A quadrilateral in the magnetic field B = 3

The vertices are (0, 0), (4, 1), (3, 4) and (0, 1). Bound the lowest eigenvalue λ₁ of the continuum (−i∇ − A)², with curl A = B and hard walls.

Bounds, including that on |A|, are rounded outwards (lower ones down, upper ones up). Percentages come from the printed bounds.

The flux is 3×8/2π = 3.82 quanta. Take A = B(0.1x − 0.5y + 0.6, 0.5x − 0.1y − 0.9).

corner | A/B | squared
(0, 0) | (0.6, −0.9) | 1.17
(4, 1) | (0.5, 1) | 1.25
(3, 4) | (−1.1, 0.2) | 1.25
(0, 1) | (0.1, −1) | 1.01

So |A| ≤ 1.12B, and by the triangle inequality no √λₙ moves faster than 1.12 per unit of B. If the bound so carried for level n exceeds Ritz value n − 1, Lehmann–Goerisch restores tight lower bounds below n. Each step thus spends at least one level. At B = 0, where Lehmann–Goerisch starts the chain from Liu's bound on a higher level, 3.0169 ≤ λ₁ ≤ 3.0170. Each row carries one bound to the next field, checks it against the Ritz value below it, and encloses λ₁ there.

at the old B | new B | carried bound | Ritz | λ₁
λ₃₃ ≥ 63.25 | 0.02 | (√63.25 − 0.0224)² ≥ 62.89 | λ₃₂ ≤ 60.55 | 3.016 to 3.017
λ₂₉ ≥ 55.98 | 0.04 | (√55.98 − 0.0224)² ≥ 55.64 | λ₂₈ ≤ 54.37 | 3.017 to 3.018
λ₂₈ ≥ 53.88 | 0.06 | (√53.88 − 0.0224)² ≥ 53.55 | λ₂₇ ≤ 53.01 | 3.017 to 3.018
λ₂₄ ≥ 48.17 | 0.08 | (√48.17 − 0.0224)² ≥ 47.85 | λ₂₃ ≤ 46.26 | 3.017 to 3.018
λ₂₃ ≥ 45.78 | 0.18 | (√45.78 − 0.112)² ≥ 44.27 | λ₂₂ ≤ 43.11 | 3.020 to 3.021
λ₂₂ ≥ 42.67 | 0.22 | (√42.67 − 0.0448)² ≥ 42.08 | λ₂₁ ≤ 41.11 | 3.021 to 3.022
λ₂₁ ≥ 40.80 | 0.26 | (√40.80 − 0.0448)² ≥ 40.22 | λ₂₀ ≤ 39.51 | 3.023 to 3.024
λ₁₉ ≥ 38.98 | 0.34 | (√38.98 − 0.0896)² ≥ 37.86 | λ₁₈ ≤ 36.94 | 3.028 to 3.029
λ₁₈ ≥ 36.64 | 0.48 | (√36.64 − 0.1568)² ≥ 34.76 | λ₁₇ ≤ 34.32 | 3.040 to 3.041
λ₁₇ ≥ 34.07 | 0.5 | (√34.07 − 0.0224)² ≥ 33.80 | λ₁₆ ≤ 33.36 | 3.043 to 3.044
λ₁₆ ≥ 33.06 | 0.62 | (√33.06 − 0.1344)² ≥ 31.53 | λ₁₅ ≤ 31.26 | 3.056 to 3.057
λ₁₅ ≥ 30.96 | 0.78 | (√30.96 − 0.1792)² ≥ 28.99 | λ₁₄ ≤ 28.80 | 3.080 to 3.081
λ₁₄ ≥ 28.50 | 0.9 | (√28.50 − 0.1344)² ≥ 27.08 | λ₁₃ ≤ 26.88 | 3.101 to 3.102
λ₁₃ ≥ 26.80 | 0.92 | (√26.80 − 0.0224)² ≥ 26.56 | λ₁₂ ≤ 26.22 | 3.104 to 3.105
λ₁₂ ≥ 26.11 | 1.12 | (√26.11 − 0.224)² ≥ 23.87 | λ₁₁ ≤ 23.59 | 3.147 to 3.148
λ₁₁ ≥ 23.49 | 1.24 | (√23.49 − 0.1344)² ≥ 22.20 | λ₁₀ ≤ 21.96 | 3.176 to 3.177
λ₁₀ ≥ 21.90 | 1.4 | (√21.90 − 0.1792)² ≥ 20.25 | λ₉ ≤ 20.04 | 3.219 to 3.220
λ₉ ≥ 19.98 | 1.66 | (√19.98 − 0.2912)² ≥ 17.46 | λ₈ ≤ 17.29 | 3.300 to 3.301
λ₈ ≥ 17.24 | 1.7 | (√17.24 − 0.0448)² ≥ 16.86 | λ₇ ≤ 16.71 | 3.314 to 3.315
λ₇ ≥ 16.68 | 2 | (√16.68 − 0.336)² ≥ 14.04 | λ₆ ≤ 13.89 | 3.426 to 3.427
λ₆ ≥ 13.86 | 2.22 | (√13.86 − 0.2464)² ≥ 12.08 | λ₅ ≤ 11.99 | 3.518 to 3.519
λ₅ ≥ 11.97 | 2.44 | (√11.97 − 0.2464)² ≥ 10.32 | λ₄ ≤ 10.23 | 3.619 to 3.620
λ₄ ≥ 10.20 | 2.8 | (√10.20 − 0.4032)² ≥ 7.787 | λ₃ ≤ 7.706 | 3.803 to 3.804
λ₃ ≥ 7.697 | 3 | (√7.697 − 0.224)² ≥ 6.504 | λ₂ ≤ 5.570 | 3.91435 to 3.91436

After 24 steps with 661 quintic functions (10 s), 3.91435 ≤ λ₁ ≤ 3.91436, a width of 0.0011% of the magnetic shift, which is about 3.91436 − 3.0169 = 0.89746. Also 5.569 ≤ λ₂ ≤ 5.570. The Landau bound λ₁ ≥ B reaches 77% of λ₁, and the diamagnetic bound, which is the field-free 3.0169, reaches 77%. Uncertified, the field-free state has the position covariance C ≈ [0.290, 0.084; 0.084, 0.226], so its shift B² det C/tr C ≈ 1.02 in the best linear gauge is 1.14 times the true one.